An electron in a layer with image forces and an electric field: hypervirial bounds

In effective atomic units, H = −½ d²/dz² + 0.25/z − 5z acts in the 1D continuum region 0 < z < 1, with ψ = 0 on both walls. The 1/z term is the repulsion from an image charge. The electric force is 5, towards the right wall. Use moments of the density to locate E, the second level, and its force on the wall at z = R = 1, meaning −∂E/∂R at fixed potential.

Bounds, including intermediate ones, are rounded outwards (lower ones down, upper ones up). Gaps come from the printed numbers.

With z = x and e = 2E, u = ψ obeys −u″ + Qu = eu, where Q = (1/2)/x − 10x. Let ∫u² dx = 1 and w = u′(1)². For g(0) = 0, the commutator with g∂ + ∂g gives ⟨Dg⟩ = g(1)w, where Dg = ½g‴ + 2(e − Q)g′ − Q′g. So
  g = x: w = 2e − ½⟨1/x⟩ + 30⟨x⟩
  g = x²: w = 4e⟨x⟩ − 3/2 + 50⟨x²⟩
  g = x³: w = 6e⟨x²⟩ + 3 − (5/2)⟨x⟩ + 70⟨x³⟩
  g = x⁴: w = 8e⟨x³⟩ + 12⟨x⟩ − (7/2)⟨x²⟩ + 90⟨x⁴⟩
  g = x⁵: w = 10e⟨x⁴⟩ + 30⟨x²⟩ − (9/2)⟨x³⟩ + 110⟨x⁵⟩
  g = x⁶: w = 12e⟨x⁵⟩ + 60⟨x³⟩ − (11/2)⟨x⁴⟩ + 130⟨x⁶⟩
  g = x⁷: w = 14e⟨x⁶⟩ + 105⟨x⁴⟩ − (13/2)⟨x⁵⟩ + 150⟨x⁷⟩
  g = x⁸: w = 16e⟨x⁷⟩ + 168⟨x⁵⟩ − (15/2)⟨x⁶⟩ + 170⟨x⁸⟩
If Dg > 0 inside and g(1) ≤ 0, the two sides have opposite signs, so no level has that e. Dg is linear in e, so checking two energies excludes all between. The windows below are placed knowing the levels, from local-energy bounds.

g = −x − 11x² + 6x³ + 164x⁴ − 385x⁵ + 314x⁶ − 87x⁷ has g(1) = 0 and
  x·Dg = e(−2x − 44x² + 36x³ + 1312x⁴ − 3850x⁵ + 3768x⁶ − 1218x⁷) + 1/2 + (69/2)x + 1923x² − 12674x³ + (41985/2)x⁴ + 3898x⁵ − (83569/2)x⁶ + 40820x⁷ − 13050x⁸.
At e = 13 that is 1/2 + (17/2)x + 1351x² − 12206x³ + (76097/2)x⁴ − 46152x⁵ + (14399/2)x⁶ + 24986x⁷ − 13050x⁸, which stays above 0.48 on 0 < x < 1, coming closest near x = 0.34.
At e = 19 that is 1/2 − (7/2)x + 1087x² − 11990x³ + (91841/2)x⁴ − 69252x⁵ + (59615/2)x⁶ + 17678x⁷ − 13050x⁸, which stays above 0.093 on 0 < x < 1, coming closest near x = 0.24.
This excludes 13 ≤ e ≤ 19.

g = −x − 12x² + 10x³ + 100x⁴ + 196x⁵ − 1552x⁶ + 2594x⁷ − 1787x⁸ + 452x⁹ has g(1) = 0 and
  x·Dg = e(−2x − 48x² + 60x³ + 800x⁴ + 1960x⁵ − 18624x⁶ + 36316x⁷ − 28592x⁸ + 8136x⁹) + 1/2 + 48x + 1145x² + 4930x³ − 93302x⁴ + 289906x⁵ − 295517x⁶ − (148907/2)x⁷ + 385258x⁸ − 303790x⁹ + 85880x¹⁰.
At e = 22 that is 1/2 + 4x + 89x² + 6250x³ − 75702x⁴ + 333026x⁵ − 705245x⁶ + (1448997/2)x⁷ − 243766x⁸ − 124798x⁹ + 85880x¹⁰, which stays above 0.49 on 0 < x < 1, coming closest near x = 0.
At e = 27 that is 1/2 − 6x − 151x² + 6550x³ − 71702x⁴ + 342826x⁵ − 798365x⁶ + (1812157/2)x⁷ − 386726x⁸ − 84118x⁹ + 85880x¹⁰, which stays above 0.11 on 0 < x < 1, coming closest near x = 0.20.
This excludes 22 ≤ e ≤ 27.

Local-energy bounds show that the second level is the only one between e = 27 and 61, with the next Δ ≈ 49.5 higher. For each degree of g, linear programs extend chains of excluded windows inwards from those two values until the steps become small, each aimed part of the way to the known level and checked exactly. On what is left, any g with g(1) = 1 puts w between the extremes of Dg.
degree | new windows | e ≥ | e ≤ | gap/Δ | w ≥ | w ≤ | seconds
4 | 0 | 27 | 61 | 0.69 | – | – | 0.04
6 | 0 | 27 | 61 | 0.69 | – | – | 0.06
8 | 0 | 27 | 61 | 0.69 | – | – | 0.08
10 | 3 | 30 | 61 | 0.63 | – | – | 0.2
12 | 16 | 33.2 | 36.4 | 0.065 | 76.0 | 85.9 | 0.6
14 | 21 | 35.10 | 36.10 | 0.020 | 82.1 | 85.5 | 0.9
16 | 16 | 35.41 | 36.07 | 0.013 | 83.2 | 85.5 | 0.9
The best of these give 17.70 ≤ E ≤ 18.04, and the force w/(2R³) = w/2 lies between 41.6 and 42.8.

The eigenfunction has e ≈ 36.06, ⟨1/x⟩ ≈ 3.085, ⟨x⟩ ≈ 0.4937 and ⟨x²⟩ ≈ 0.3135 (uncertified), so the first relation reads w ≈ 72.12 − 1.54 + 14.81 ≈ 85.4.